A stack of six layers of electrons and holes

Fermions with the Coulomb interaction fill parallel planes, each with density 1/(πr_s²) and a neutralizing background in that plane, with no tunnelling. In Hartree units, we bound the ground-state energy per particle, ε, for d = 15, 40 and 100.

Layer | Height z | Charge | r_s | Flavours | Principal masses
1 | 0 | −1 | 30 | 4 | 1
2 | d | −1 | 30 | 2 | 0.5, 4.5
3 | 3d | −1 | 30 | 2 | 1
4 | 5d | −1 | 30 | 2 | 1, 2
5 | 6d | 1 | 30 | 1 | 0.5, 2
6 | 7d | 1 | 40 | 2 | 0.5, 2.5

Bounds on ε are rounded outwards (lower ones down, upper ones up). Gaps and the trial's gain come from the printed numbers.

A layer with ν flavours has kinetic energy at least t = 1/(ν m r_s²), and its Fermi sea has the exchange energy −8/(3π√ν r_s), with m the masses' geometric mean and exchange reduced by the ellipse. From above, each layer is independently a sea, a polarized sea or a crystal (a polarized determinant of Gaussians on a triangular lattice). Let x be its share of the particles.

Layer | Share x | t | Exchange | Best state | Kinetic | Potential
1 | 16/89 | 0.000278 | −0.0141 | crystal | 0.00308 | −0.03426
2 | 16/89 | 0.000370 | −0.0186 | crystal | 0.00292 | −0.03377
3 | 16/89 | 0.000556 | −0.0200 | crystal | 0.00308 | −0.03426
4 | 16/89 | 0.000393 | −0.0199 | crystal | 0.00273 | −0.03470
5 | 16/89 | 0.001111 | −0.0275 | crystal | 0.00329 | −0.03377
6 | 9/89 | 0.000280 | −0.0144 | crystal | 0.00208 | −0.02569
So Σxt = 0.00052 and ε ≤ −0.0303.

From below (Onsager, Lieb–Narnhofer), smear each charge of layer i, and its background, over a ball of radius Rᵢ, and let zᵢⱼ be the layers' distances. By Newton's theorem that can only lower repulsion, and leaves attraction alone if Rᵢ + Rⱼ ≤ zᵢⱼ. The smeared energy is positive, once the self-energies 3x/(5R) are added. A sheet's potential is −2πn|z|, so unsmearing the backgrounds costs xᵢ⟨|zᵢⱼ + h − h′| − zᵢⱼ⟩/r_s,j² for each ordered pair of layers, h and h′ being heights in their balls. Within a layer that's 18xR/(35r_s²). For hollow shells 3/5 and 18/35 become 1/2 and 2/3.

d = 15 | 1 | 2 | 3 | 4 | 5 | 6
R | 25.1 | 24.1 | 29.2 | 7.5 | 7.5 | 22.5
R/r_s | 0.84 | 0.80 | 0.97 | 0.25 | 0.25 | 0.56
self-energy | 0.00430 | 0.00448 | 0.00369 | 0.01438 | 0.01438 | 0.00270
own background | 0.00258 | 0.00248 | 0.00300 | 0.00077 | 0.00077 | 0.00073
Opposite charges about touch for 4–5 (7.5 + 7.5 ≤ 15) and 4–6 (7.5 + 22.5 ≤ 30). The overlap 1–2 (25.1 + 24.1 > 15) costs 0.00112, 2–3 (24.1 + 29.2 > 30) costs 0.00015 and 5–6 (7.5 + 22.5 > 15) costs 0.00013. The remaining overlaps 1–3 and 3–4 together cost less than 0.00001. So ε ≥ 0.00052 − 0.04393 − 0.01033 − 0.00141, which certifies −0.0552.

d = 40 | 1 | 2 | 3 | 4 | 5 | 6
R | 30.9 | 30.9 | 32.4 | 20.1 | 19.9 | 39.8
R/r_s | 1.0 | 1.0 | 1.1 | 0.67 | 0.66 | 1.0
self-energy | 0.00349 | 0.00349 | 0.00333 | 0.00537 | 0.00542 | 0.00152
own background | 0.00317 | 0.00317 | 0.00333 | 0.00206 | 0.00204 | 0.00129
Opposite charges about touch for 4–5 (20.1 + 19.9 ≤ 40). The overlap 1–2 (30.9 + 30.9 > 40) costs 0.00006 and 5–6 (19.9 + 39.8 > 40) costs 0.00003. So ε ≥ 0.00052 − 0.02262 − 0.01506 − 0.00009, which certifies −0.0373.

d = 100 | 1 | 2 | 3 | 4 | 5 | 6
R | 32 | 32 | 32 | 32 | 32 | 43
R/r_s | 1.1 | 1.1 | 1.1 | 1.1 | 1.1 | 1.1
self-energy | 0.00337 | 0.00337 | 0.00337 | 0.00337 | 0.00337 | 0.00141
own background | 0.00329 | 0.00329 | 0.00329 | 0.00329 | 0.00329 | 0.00140
No two layers' balls overlap. So ε ≥ 0.00052 − 0.01826 − 0.01785, which certifies −0.0356.

ε ≥ | d = 15 | d = 40 | d = 100
equal shells | −0.0715 (R = 7.5) | −0.0387 (R = 20) | −0.0372 (R = 27)
unequal shells | −0.0518 | −0.0376 | −0.0371
unequal balls | −0.0552 | −0.0373 | −0.0356
best gap/0.0308, the trial's gain over Σxt | 70% | 23% | 17%